Certified correlations of the spin-½ Heisenberg chain with bond pattern J, J, J′, J′

Each cell n ∈ ℤ has spins aₙ, bₙ, cₙ and dₙ of length ½ (ħ = 1), and

H = Σₙ [aₙ·bₙ + bₙ·cₙ + 0.5 (cₙ·dₙ + dₙ·aₙ₊₁)].

Bound the mean of O = cₙ·aₙ₊₁, averaged over n, in every ground state, and then other correlations.

Bounds, including those on probabilities, are rounded outwards (lower ones down, upper ones up). Widths and probabilities come from the printed bounds.

The spectrum of O runs from −0.75 to 0.25. A matrix-product state of bond dimension χ = 48 has energy at most U = −1.3507 per cell. A ground state of H is a trial state for H + tΣₙO, so if that operator's energy is at least L(t), then t⟨O⟩ ≥ L(t) − U.

For t = 0.5, that operator is the sum of the translates of

K = a₂·b₂ + b₂·c₂ + 0.32 c₁·d₁ + 0.18 c₂·d₂ + 0.5 d₁·a₂ + 0.5 c₁·a₂.

The sectors of K begin at −1.3355 for total spin 0, −1.3365 for 1, −0.791 for 2 and 0.875 for 3. So ⟨O⟩ ≥ (−1.337 + 1.3507)/0.5 ≥ 0.027.

For t = −2, take

K = a₂·b₂ + 0.3 b₁·c₁ + 0.7 b₂·c₂ + 0.25 c₁·d₁ + 0.25 c₂·d₂ + 0.5 d₁·a₂ − 2 c₁·a₂.

The sectors of K begin at −1.807 for total spin ½, −1.561 for 3/2, −1.028 for 5/2 and 0.25 for 7/2. So ⟨O⟩ ≤ (−1.807 + 1.3507)/(−2) ≤ 0.229.

Averaged over translations, any state's density matrix on the consecutive sites a₁, b₁, c₁, d₁, a₂, b₂, c₂, d₂, a₃, b₃, c₃ (written a₁…c₃) has equal marginals on its first and last seven spins. Minimizing the energy over all such matrices, at round values of t picked with hindsight from the optimization below, gives:

t | L(t) | ⟨O⟩
−2 | −1.764 | ≤ 0.207
−1 | −1.548 | ≤ 0.198
−0.5 | −1.450 | ≤ 0.199
0.2 | −1.3375 | ≥ 0.066
0.5 | −1.307 | ≥ 0.087
1 | −1.399 | ≥ −0.049

With t optimized for each side, and shown rounded, the interval closes as follows. Each row rests on separate certificates, which are not printed. Widths are fractions of the operator's spectral range.

best cluster tried of each length, by L(0) | L(0) | best t (lower, upper) | ⟨O⟩ | width | time
c₁…d₂ | −1.402 | 0.436, −21 | 0.038 to 0.25 | 21% | 0.07 s
b₁…d₂ | −1.385 | 0.41, −1.6 | 0.051 to 0.223 | 17% | 0.08 s
a₁…d₂ | −1.385 | 0.579, −1.6 | 0.064 to 0.222 | 16% | 0.1 s
d₁…d₃ | −1.369 | 0.416, −0.87 | 0.086 to 0.206 | 12% | 0.2 s
c₁…d₃ | −1.369 | 0.446, −0.87 | 0.088 to 0.205 | 12% | 0.5 s
a₁…c₃ | −1.366 | 0.429, −0.75 | 0.089 to 0.196 | 11% | 2 s

Without any U, a₁…c₃ allows −0.75 to 0.25; with U = −0.74999 (χ = 1), −0.572 to 0.25; with U = −1.303 (χ = 2), 0.005 to 0.230; with U = −1.3449 (χ = 4), 0.076 to 0.203.

The same method bounds other means. The last two columns, from the density matrix that gives L(0) and from the trial state, are uncertified.

operator | spectral range | proved on a₁…c₃ | width | at L(0) | trial state
aₙ·bₙ | 1 | −0.598 to −0.344 | 25% | −0.479 | −0.478
bₙ·cₙ | 1 | −0.598 to −0.344 | 25% | −0.479 | −0.478
cₙ·dₙ | 1 | −0.572 to −0.217 | 36% | −0.406 | −0.394
dₙ·aₙ₊₁ | 1 | −0.572 to −0.217 | 36% | −0.406 | −0.395
aₙ·cₙ | 1 | 0.181 to 0.245 | 6.4% | 0.221 | 0.220
bₙ·dₙ | 1 | 0.108 to 0.229 | 12% | 0.182 | 0.175
cₙ·aₙ₊₁ | 1 | 0.089 to 0.196 | 11% | 0.150 | 0.140
dₙ·bₙ₊₁ | 1 | 0.108 to 0.229 | 12% | 0.182 | 0.176
aₙ·dₙ | 1 | −0.355 to −0.082 | 27% | −0.223 | −0.207

These averages over n have consequences. The spins aₙ and bₙ are entangled for at least some n, as −0.344 < −0.25, the limit for separable states, and form a singlet with mean probability 59.4 to 84.8%. The spins bₙ and cₙ are entangled for at least some n, as −0.344 < −0.25, and form a singlet with mean probability 59.4 to 84.8%.